Both sides of a second-order energy for a sech-type well in three-dimensional hyperbolic space

A particle in three-dimensional hyperbolic space of curvature −1 has H = −∇² + V with V = −6 sech²r (ħ²/2m = 1), where r is the distance from a fixed point. E₀ is its lowest energy. The ground state has no node, so work among radial states. Here ∇²ψ = ψ″ + 2ψ′ coth r, with weight sinh²r. Put y = sech²r ∈ (0, 1], so that y′ = −2y tanh r, tanh²r = 1 − y and V = −6y. Adding εO to V, with O = y³ and small ε > 0, changes E₀ by ε⟨O⟩ − ε²χ to second order. Enclose χ.

Bounds are rounded outwards (lower ones down, upper ones up). Percentages come from the rounded numbers as printed.

This is the Pöschl–Teller problem, with the state φ = sech²r and a gap Δ = 1 above it in its sector. Averaging over the normalized φ², ⟨yⁿ⁺¹⟩/⟨yⁿ⟩ = 2(n + 1)/(2n + 5), so ⟨y³⟩ = 16/105 and ⟨y⁶⟩ = 1024/15015. Then Q = O − ⟨O⟩ = y³ − 16/105 has the variance ⟨256/11025 − 32y³/105 + y⁶⟩ = 256/11025 − 512/11025 + 1024/15015 = 70912/1576575, and χ = (Qφ, (H − E₀)⁻¹Qφ) ≤ ⟨Q²⟩/Δ = 70912/1576575 < 0.04498.

For any g let J = 2⟨gQ⟩ − ⟨g′²⟩, with g′ = dg/dr, and Rφ = Qφ − (H − E₀)gφ. Then ⟨R⟩ = 0 and χ − J = (Rφ, (H − E₀)⁻¹Rφ), so J ≤ χ ≤ J + ⟨R²⟩/Δ.

Take g = 5y/32, so that R = −16/105 + 5y/4 − 35y²/16 + y³. With ⟨y⟩ = 2/5, ⟨y²⟩ = 8/35, ⟨y⁴⟩ = 128/1155 and ⟨y⁵⟩ = 256/3003 as well,
  ⟨gQ⟩ = ⟨−y/42 + 5y⁴/32⟩ = −1/105 + 4/231 = 3/385
  ⟨g′²⟩ = ⟨25y²/256 − 25y³/256⟩ = 5/224 − 5/336 = 5/672
  ⟨R²⟩ = ⟨256/11025 − 8y/21 + 107y²/48 − 19399y³/3360 + 1865y⁴/256 − 35y⁵/8 + y⁶⟩ = 256/11025 − 16/105 + 107/210 − 19399/22050 + 373/462 − 160/429 + 1024/15015 = 773/242550
so χ ≥ 6/385 − 5/672 = 43/5280 > 0.00814 and χ ≤ 43/5280 + 773/242550 < 0.01134.

So 0.00814 ≤ χ ≤ 0.01134, a gap of 35% of χ itself. Numerically (uncertified) χ ≈ 0.009147. On the same scale the lower bound misses it by 11%, and the upper bounds 0.04498 and 0.01134 by 392% and 24%.